Weighted clusters for the spin-1/2 XXZ model on the stacked honeycomb lattice, J = (1, 1), Δ = −0.5

Spins 1/2 sit on the infinite stacked honeycomb lattice (identical layers directly above each other). Its 3D cell has two sites (A1, A2), and A2(−1,0,0) is A2 shifted by (−1,0,0) cells. Each cell's five bonds form two symmetry classes:
class 1, J₁ = 1: A1–A2, A1–A2(−1,0,0), A1–A2(0,−1,0) (in a layer, making sheets)
class 2, J₂ = 1: A1–A1(0,0,1), A2–A2(0,0,1) (between layers, making chains)
H = Σ J (SˣᵢSˣⱼ + SʸᵢSʸⱼ + Δ SᶻᵢSᶻⱼ) counts each bond once, with Δ = −0.5 and ħ = 1. Bound the ground-state energy per site, e.

Bounds are rounded outwards (lower ones down, upper ones up), and a tiny safety margin can shift even round values. Gaps and percentages come from the printed numbers.

Let t₁, t₂ be the means of ⟨SˣSˣ + SʸSʸ⟩ over each class and z₁, z₂ those of ⟨SᶻSᶻ⟩ over each class. Then e = 1.5 t₁ + t₂ − 0.75 z₁ − 0.5 z₂. One bond splits by its total Sᶻ, with levels −0.375, 0.625, −0.125. Term by term, e ≥ −(5/2) × 0.375 = −0.9375.

Any state bounds e from above. These repeat a unit along the given cell vectors, perhaps with commuting or disjoint gates on top, so that interval arithmetic can evaluate them on the infinite lattice.
optimized unit | repeated by | e ≤
four unentangled spins | (1,0,0) (0,1,0) (0,0,2) | −0.625 + 10⁻⁶
four spins with 10 commuting gates exp(−iθSᶻSᶻ), one a bond, in local axes | (1,0,0) (0,1,0) (0,0,2) | −0.6346
one 16-site cluster | (1,0,2) (1,0,−2) (1,−2,0) | −0.6315
one 16-site cluster joined by four 4-site gates | (2,−2,0) (1,1,0) (0,0,2) | −0.6351

For Anderson's cluster bound, spread one cell's total couplings, 3 for t₁, 2 for t₂, −1.5 for z₁ and −1 for z₂, over the matching terms in a cluster, to make an operator W. Averaged over its symmetry copies, ⟨W⟩ = 2e in the ground state, so e ≥ λ/2 for its lowest eigenvalue λ. The weights can be tuned, and other terms added with weights that cancel over equivalent places, since neither changes that average. These are six of 42 clusters tried with tuned weights, each the best trade-off of bound and simplicity in its size range, except IV, picked as a weaker contrast:
I, A1 with four of its five neighbours: A1, A2(−1,0,0), A2(0,−1,0), A1(0,0,1), A1(0,0,−1)
II, a class-2 bond with five of its eight neighbours: A1, A1(0,0,1), A2(−1,0,0), A2(0,−1,0), A2(−1,0,1), A2(0,−1,1), A2
III, a class-2 bond with seven of its eight neighbours: A1, A1(0,0,1), A2, A2(0,0,1), A2(−1,0,0), A2(0,−1,0), A2(−1,0,1), A2(0,−1,1), A1(0,0,−1)
IV, A1 with two of its five neighbours and six further sites: A1, A1(0,0,1), A1(0,0,−1), A2(0,0,1), A2(0,0,−1), A2(−1,0,1), A2(−1,0,−1), A2(0,−1,1), A2(0,−1,−1)
V, A1 with its five neighbours and six further sites: A1, A1(0,0,1), A1(0,0,−1), A2, A2(−1,0,0), A2(0,−1,0), A2(0,0,1), A2(0,0,−1), A2(−1,0,1), A2(−1,0,−1), A2(0,−1,1), A2(0,−1,−1)
VI, A1 with its five neighbours and eight further sites: A1, A1(0,0,1), A1(0,0,−1), A1(0,0,2), A1(0,0,−2), A2, A2(−1,0,0), A2(0,−1,0), A2(0,0,1), A2(0,0,−1), A2(−1,0,1), A2(−1,0,−1), A2(0,−1,1), A2(0,−1,−1)

The table has certified lower bounds on e, with the number of free weights in brackets. The gap is from a row's best bound to the best trial state's energy, relative to that energy's magnitude, 0.6351.
cluster | sites | bonds by class | equal weights | tuned weights | added pair terms | added four-site terms | gap | seconds
I | 5 | 2+2 | −0.6929 | none free | none free | none free | 9.1% | <0.1
II | 7 | 5+3 | −0.6843 | −0.6787 (6) | −0.6773 (16) | −0.6773 (120) | 6.6% | 0.7
III | 9 | 6+5 | −0.6719 | −0.6658 (6) | −0.6639 (12) | −0.6638 (93) | 4.5% | 1
IV | 9 | 6+2 | −0.6747 | none free | −0.6744 (2) | −0.6744 (3) | 6.2% | 0.5
V | 12 | 9+8 | −0.6673 | −0.6608 (4) | −0.6592 (10) | −0.6592 (104) | 3.8% | 6
VI | 14 | 9+10 | −0.6623 | −0.6568 (6) | −0.6555 (18) | not run | 3.2% | 8
On VI, tuned weights close 20% of the gap from −0.6623 and added pair terms 4.8%.

Number the sites of V from 1 to 12. Each row's terms share its weight evenly.
for | terms | equal weight | mean in a ground state of that W | tuned weight
t₁ | 1–4, 1–5, 1–6 | 1 | −0.280 | 2.2
t₁ | 2–7, 2–9, 2–11, 3–8, 3–10, 3–12 | 2 | −0.295 | 0.8
t₂ | 1–2, 1–3 | 0.5 | −0.264 | 1.9
t₂ | 4–7, 4–8, 5–9, 5–10, 6–11, 6–12 | 1.5 | −0.295 | 0.1
z₁ | 1–4, 1–5, 1–6 | −0.5 | −0.035 | −1.4
z₁ | 2–7, 2–9, 2–11, 3–8, 3–10, 3–12 | −1 | −0.049 | −0.1
z₂ | 1–2, 1–3 | −0.25 | −0.022 | −1.2
z₂ | 4–7, 4–8, 5–9, 5–10, 6–11, 6–12 | −0.75 | −0.050 | 0.2
Equal weights let t₂ be −0.295 on 4–7 but −0.264 on the equivalent 1–2. Tuning gives these two terms the weights 0.017 and 0.95, and both means become −0.279 in a mixture of the tuned W's lowest states. For total Sᶻ = 0, 1, 2, 3, 4, W's lowest levels are −1.3215, −1.3113, −1.2785, −1.2151, −1.1051, and no other sector goes below the least of them. With these rounded weights, interval Cholesky factorization proves W ≥ −1.3215, so e ≥ −0.6608.

That optimum still tells apart operators that the lattice makes equivalent. Added terms equalize the set below, the best of up to four tried, using one of the six further free weights.
added terms | mean beforehand | weight
Sᶻ₁Sᶻ₇, Sᶻ₁Sᶻ₈, Sᶻ₁Sᶻ₉, Sᶻ₁Sᶻ₁₀, Sᶻ₁Sᶻ₁₁, Sᶻ₁Sᶻ₁₂ | −0.013 | 0.62
Sᶻ₂Sᶻ₄, Sᶻ₂Sᶻ₅, Sᶻ₂Sᶻ₆, Sᶻ₃Sᶻ₄, Sᶻ₃Sᶻ₅, Sᶻ₃Sᶻ₆ | −0.021 | −0.62
The eight earlier weights are now 2.67, 0.33, 2.03, −0.03, −1.56, 0.06, −1.27, 0.27. With this rounding, W ≥ −1.3188, so e ≥ −0.6594, a gain of 0.0014. The table's −0.6592 comes from a separate certificate, with all ten free weights tuned to seven decimals.

The best lower bound is the table's entry for VI with added pair terms, whose certificate isn't printed. So −0.6555 ≤ e ≤ −0.6351, which is 0.0101 to 0.0305 below the unentangled state's −0.625. Quantum Monte Carlo on 864 sites at temperature 1/40 gives an uncertified −0.6378 ± 0.0002, 87% of the way from the lower bound to the upper.
uncertified mean | optimum of cluster VI | best trial state | difference × coefficient in e
t₁ | −0.2803 | −0.2613 | 0.0285
t₂ | −0.2714 | −0.2628 | 0.0086
z₁ | −0.0313 | −0.0151 | −0.0122
z₂ | −0.0259 | −0.0165 | −0.0047
The last column adds up to 0.0202, which differs from cluster VI's gap of 0.0204 owing to rounding.

Retuning cluster V, without added terms, at other values of Δ gives these bounds, beside its uncertified means:
Δ | e ≥ | t₁ | t₂ | z₁ | z₂
−1.1 | −0.6876 | 0.00 | 0.00 | 0.25 | 0.25
−0.9 | −0.6310 | −0.28 | −0.27 | −0.03 | −0.02
−0.7 | −0.6448 | −0.28 | −0.28 | −0.03 | −0.03
−0.3 | −0.6788 | −0.28 | −0.28 | −0.04 | −0.04
−0.1 | −0.6988 | −0.29 | −0.28 | −0.04 | −0.04
0.3 | −0.7446 | −0.28 | −0.28 | −0.05 | −0.05
Used as a trial state at another Δ, the original ground state has energy e + (1.5 z₁ + z₂)(Δ + 0.5), which can't be below that row's bound. Since e ≤ −0.6351, Δ = 0.3 gives 1.5 z₁ + z₂ ≥ (−0.7446 + 0.6351)/0.8 ≥ −0.137 and Δ = −0.9 gives 1.5 z₁ + z₂ ≤ (−0.6310 + 0.6351)/(−0.4) ≤ −0.010.